Anticommuting sets for a Kitaev–Γ model on a triangle

Each site has a spin ½ with Pauli matrices X, Y, Z, and a string is a product of these. Enclose the lowest eigenvalue E₀ of
  (a) H = −3Y₁Y₂ − 3X₁X₃ − 3Z₂Z₃ − X₁Z₂ − Z₁X₂ − Y₁Z₃ − Z₁Y₃ − X₂Y₃ − Y₂X₃
  (b) H = −X₁X₂ − Z₁Z₃ − Y₂Y₃ + Y₁Z₂ + Z₁Y₂ + X₁Y₃ + Y₁X₃ + X₂Z₃ + Z₂X₃

Bounds are rounded outwards (lower ones down, upper ones up). Percentages come from the rounded numbers as printed.

(a) Giving each term its own lowest eigenvalue, E₀ ≥ −15. These terms anticommute:
  Y₁Y₂ with X₁X₃, Z₂Z₃, Z₁Y₃, X₂Y₃
  X₁X₃ with Z₂Z₃, Z₁X₂, X₂Y₃
  Z₂Z₃ with Z₁X₂, Z₁Y₃
  X₁Z₂ with Y₁Z₃, Z₁Y₃, X₂Y₃, Y₂X₃
  Z₁X₂ with Y₁Z₃, Y₂X₃
  Y₁Z₃ with X₂Y₃, Y₂X₃
  Z₁Y₃ with Y₂X₃
A sum Σ aP of mutually anticommuting strings squares to Σ a², so it is at least −√(Σ a²). Splitting the terms into such groups,
  −X₁Z₂ − Y₂X₃ − Z₁Y₃ ≥ −√(1 + 1 + 1) = −√3
  −3Y₁Y₂ − 3X₁X₃ − 3Z₂Z₃ ≥ −√(9 + 9 + 9) = −3√3
  −Y₁Z₃ − X₂Y₃ ≥ −√(1 + 1) = −√2
  −Z₁X₂ ≥ −1
and E₀ ≥ −1 − √2 − 4√3 ≥ −9.3425.

Putting a = ⟨P⟩ gives Σ⟨P⟩² ≤ 1 on any such set. These inequalities can be added with weights, even where the sets overlap. The weighted sets
  1 × {Z₁X₂, Y₁Z₃, Y₂X₃}
  4 × {Y₁Y₂, X₁X₃, Z₂Z₃}
  1 × {X₁X₃, Z₂Z₃, Z₁X₂}
  1 × {X₁Z₂, Z₁Y₃, Y₂X₃}
  1 × {Y₁Y₂, Z₂Z₃, Z₁Y₃}
  1 × {X₁Z₂, Y₁Z₃, X₂Y₃}
  1 × {Y₁Y₂, X₁X₃, X₂Y₃}
add up to 6⟨Y₁Y₂⟩² + 6⟨X₁X₃⟩² + 6⟨Z₂Z₃⟩² + 2⟨X₁Z₂⟩² + 2⟨Z₁X₂⟩² + 2⟨Y₁Z₃⟩² + 2⟨Z₁Y₃⟩² + 2⟨X₂Y₃⟩² + 2⟨Y₂X₃⟩² ≤ 10. By Cauchy–Schwarz, with each squared coupling divided by its coefficient in that sum,
  ⟨H⟩² ≤ 10·(9/6 + 9/6 + 9/6 + 1/2 + 1/2 + 1/2 + 1/2 + 1/2 + 1/2) = 75,
so E₀ ≥ −5√3 ≥ −8.6603.

For an upper bound, take the state (unnormalized, with Z = 1 on ↑):
  6|↑↑↑⟩ + (1 + 2i)|↑↑↓⟩ + (2 + i)|↑↓↑⟩ + 4i|↑↓↓⟩ + (3 + 3i)|↓↑↑⟩ + (2 + i)|↓↑↓⟩ + (−2 + i)|↓↓↑⟩ on sites 1, 2 and 3, with ⟨X₁Z₂⟩ = ⟨X₁X₃⟩ = ⟨Y₁Y₂⟩ = ⟨Y₁Z₃⟩ = ⟨Y₂X₃⟩ = ⟨Z₂Z₃⟩ = 5/9, ⟨Z₁X₂⟩ = ⟨Z₁Y₃⟩ = ⟨X₂Y₃⟩ = 23/45
This gives ⟨H⟩ = −3·(5/9) − 3·(5/9) − 3·(5/9) − 5/9 − 23/45 − 5/9 − 23/45 − 23/45 − 5/9 = −41/5 = −8.2.

Hence −8.6603 ≤ E₀ ≤ −8.2, a gap of 5.6% of the trial energy's depth below the spectrum's mean (at 0). Numerically (uncertified) E₀ ≈ −8.2111, so the lower bound has 98% of the slack.

(b) Term by term, E₀ ≥ −9. These terms anticommute:
  X₁X₂ with Z₁Z₃, Y₂Y₃, Y₁X₃, Z₂X₃
  Z₁Z₃ with Y₂Y₃, Y₁Z₂, Z₂X₃
  Y₂Y₃ with Y₁Z₂, Y₁X₃
  Y₁Z₂ with X₁Y₃, X₂Z₃
  Z₁Y₂ with X₁Y₃, Y₁X₃, X₂Z₃, Z₂X₃
  X₁Y₃ with X₂Z₃, Z₂X₃
  Y₁X₃ with X₂Z₃
Grouping the terms,
  Y₁Z₂ − Z₁Z₃ − Y₂Y₃ ≥ −√(1 + 1 + 1) = −√3
  Z₁Y₂ + Y₁X₃ + X₂Z₃ ≥ −√(1 + 1 + 1) = −√3
  Z₂X₃ + X₁Y₃ ≥ −√(1 + 1) = −√2
  −X₁X₂ ≥ −1
and E₀ ≥ −1 − √2 − 2√3 ≥ −5.8784.

The weighted sets
  1 × {X₁X₂, Z₁Z₃, Z₂X₃}
  1 × {Z₁Y₂, Y₁X₃, X₂Z₃}
  1 × {Y₁Z₂, X₁Y₃, X₂Z₃}
  1 × {Z₁Y₂, X₁Y₃, Z₂X₃}
  1 × {X₁X₂, Y₂Y₃, Y₁X₃}
  1 × {Z₁Z₃, Y₂Y₃, Y₁Z₂}
add up to 2⟨X₁X₂⟩² + 2⟨Z₁Z₃⟩² + 2⟨Y₂Y₃⟩² + 2⟨Y₁Z₂⟩² + 2⟨Z₁Y₂⟩² + 2⟨X₁Y₃⟩² + 2⟨Y₁X₃⟩² + 2⟨X₂Z₃⟩² + 2⟨Z₂X₃⟩² ≤ 6. By Cauchy–Schwarz,
  ⟨H⟩² ≤ 6·(1/2 + 1/2 + 1/2 + 1/2 + 1/2 + 1/2 + 1/2 + 1/2 + 1/2) = 27,
so E₀ ≥ −3√3 ≥ −5.1962.

For an upper bound, take the state:
  5|↑↑↑⟩ + (−1 − i)|↑↑↓⟩ + (−3 − 3i)|↑↓↑⟩ + (−2 − i)|↑↓↓⟩ + (−1 − i)|↓↑↑⟩ − 3i|↓↑↓⟩ + (2 − i)|↓↓↑⟩ on sites 1, 2 and 3, with ⟨X₁X₂⟩ = ⟨Z₁Z₃⟩ = ⟨Y₂Y₃⟩ = 19/33, ⟨X₁Y₃⟩ = ⟨Z₁Y₂⟩ = ⟨X₂Z₃⟩ = −19/33, ⟨Y₁Z₂⟩ = ⟨Y₁X₃⟩ = ⟨Z₂X₃⟩ = −1/3
This gives ⟨H⟩ = −19/33 − 19/33 − 19/33 − 1/3 − 19/33 − 19/33 − 1/3 − 19/33 − 1/3 = −49/11 ≤ −4.4545.

Hence −5.1962 ≤ E₀ ≤ −4.4545, a gap of 17% of the trial energy's depth below the spectrum's mean (at 0). Numerically E₀ ≈ −4.4641, so the lower bound has 99% of the slack.